A one-dimensional mixture of two Bose gases and one Fermi gas with contact repulsion

Spinless particles fill an infinite line, with ħ = 1, total density 1 and pair potentials λc δ(x − x′). We bound the ground-state energy per particle, E, at λ = 0.02, 0.1, 0.5 and 10.

Species | Density | Mass | c with A | c with B | c with C
A (boson) | 0.2 | 1 | 8 | 1 | 1
B (boson) | 0.2 | 1 | 1 | 3 | 1
C (fermion) | 0.6 | 2 | 1 | 1 | –

Bounds on E and e(γ) are rounded outwards (lower ones down, upper ones up). Gaps come from the printed numbers.

A Lieb–Liniger gas of density n, inverse mass μ and coupling g has the energy density μn³e(γ)/2, with γ = g/(μn). Here e rises from γ at weak coupling to π²/3, and is enclosed from its integral equation, at the unrounded γ. The lowest state of any symmetry is bosonic, so this is a lower bound for any set of species that share μ and g. Split H into such pieces, where the μ's of those that hold a species add to at most its 1/mass, and the g's of those that hold a pair to at most its λc. The pieces' energies add to a lower bound. Like fermions never meet, so their coupling counts as ∞.

λ | Piece | n | μ | g | γ | e(γ) ≥ | Energy
0.02 | ABC | 1 | 0.0053 | 0.02 | 3.77 | 1.5366 | 0.004072
0.02 | A | 0.2 | 0.9947 | 0.14 | 0.704 | 0.48480 | 0.001929
0.02 | B | 0.2 | 0.9947 | 0.04 | 0.201 | 0.16541 | 0.000658
0.02 | C | 0.6 | 0.4947 | ∞ | ∞ | 3.2898 | 0.175766
So E ≥ 0.18242.
0.1 | ABC | 1 | 0.027 | 0.1 | 3.70 | 1.521 | 0.02053
0.1 | A | 0.2 | 0.973 | 0.7 | 3.60 | 1.497 | 0.00583
0.1 | B | 0.2 | 0.973 | 0.2 | 1.03 | 0.6526 | 0.00254
0.1 | C | 0.6 | 0.473 | ∞ | ∞ | 3.289 | 0.16802
So E ≥ 0.1969.
0.5 | ABC | 1 | 0.13 | 0.5 | 3.85 | 1.552 | 0.1009
0.5 | A | 0.2 | 0.87 | 3.5 | 20.1 | 2.726 | 0.0095
0.5 | B | 0.2 | 0.87 | 1 | 5.75 | 1.883 | 0.0066
0.5 | C | 0.6 | 0.37 | ∞ | ∞ | 3.289 | 0.1314
So E ≥ 0.248.
10 | ABC | 1 | 0.5 | 9.1 | 18.2 | 2.677 | 0.6693
10 | AB | 0.4 | 0.5 | 0.9 | 4.50 | 1.681 | 0.0269
So E ≥ 0.696. Unused coupling: AA 70, AC 0.9, BB 20, BC 0.9.

From above, a group of species shares one Lieb–Liniger wavefunction, with μ averaged over its particles and g over its pairs. Groups that overlap are independent, and add the mean field λc n n′ for each two of their species. Separate domains divide the line; n is then the density inside one, and its energy is weighted by its share.

λ | Group | Domain (share) | n | μ | g | γ | e(γ) ≤ | Energy
0.02 | A | 1 (1) | 0.2 | 1 | 0.16 | 0.800 | 0.53715 | 0.002149
0.02 | B | 1 (1) | 0.2 | 1 | 0.06 | 0.300 | 0.23608 | 0.000944
0.02 | C | 1 (1) | 0.6 | 0.5 | ∞ | ∞ | 3.2899 | 0.177655
Mean field adds 0.005600, so E ≤ 0.18635.
0.1 | A | 1 (1) | 0.2 | 1 | 0.8 | 4.00 | 1.585 | 0.00634
0.1 | B | 1 (1) | 0.2 | 1 | 0.3 | 1.50 | 0.8624 | 0.00345
0.1 | C | 1 (1) | 0.6 | 0.5 | ∞ | ∞ | 3.290 | 0.17766
Mean field adds 0.02800, so E ≤ 0.2155.
0.5 | A | 1 (1) | 0.2 | 1 | 4 | 20.0 | 2.725 | 0.0109
0.5 | B | 1 (1) | 0.2 | 1 | 1.5 | 7.50 | 2.097 | 0.0084
0.5 | C | 1 (1) | 0.6 | 0.5 | ∞ | ∞ | 3.290 | 0.1777
Mean field adds 0.1400, so E ≤ 0.337.
10 | AB | 1 (0.44) | 10/11 | 1 | 32.5 | 35.8 | 2.952 | 0.4879
10 | C | 2 (0.56) | 15/14 | 0.5 | ∞ | ∞ | 3.290 | 0.5665
So E ≤ 1.055.

Method | λ = 0.02 | λ = 0.1 | λ = 0.5 | λ = 10
E ≥, pieces of one species (0.02 s per λ) | 0.18074 | 0.1874 | 0.196 | 0.203
E ≥, pieces of up to two species (0.06 s) | 0.18213 | 0.1949 | 0.235 | 0.459
E ≥, pieces of up to three species (0.06 s) | 0.18242 | 0.1969 | 0.248 | 0.696
E ≤, all independent | 0.18635 | 0.2155 | 0.337 | 3.004
E ≤, one group | 1.15146 | 1.1515 | 1.152 | 1.152
E ≤, all apart | 0.29336 | 0.4384 | 0.702 | 1.068
E ≤, best grouping | 0.18635 | 0.2155 | 0.337 | 1.055
best gap/upper bound | 2.1% | 8.6% | 26% | 34%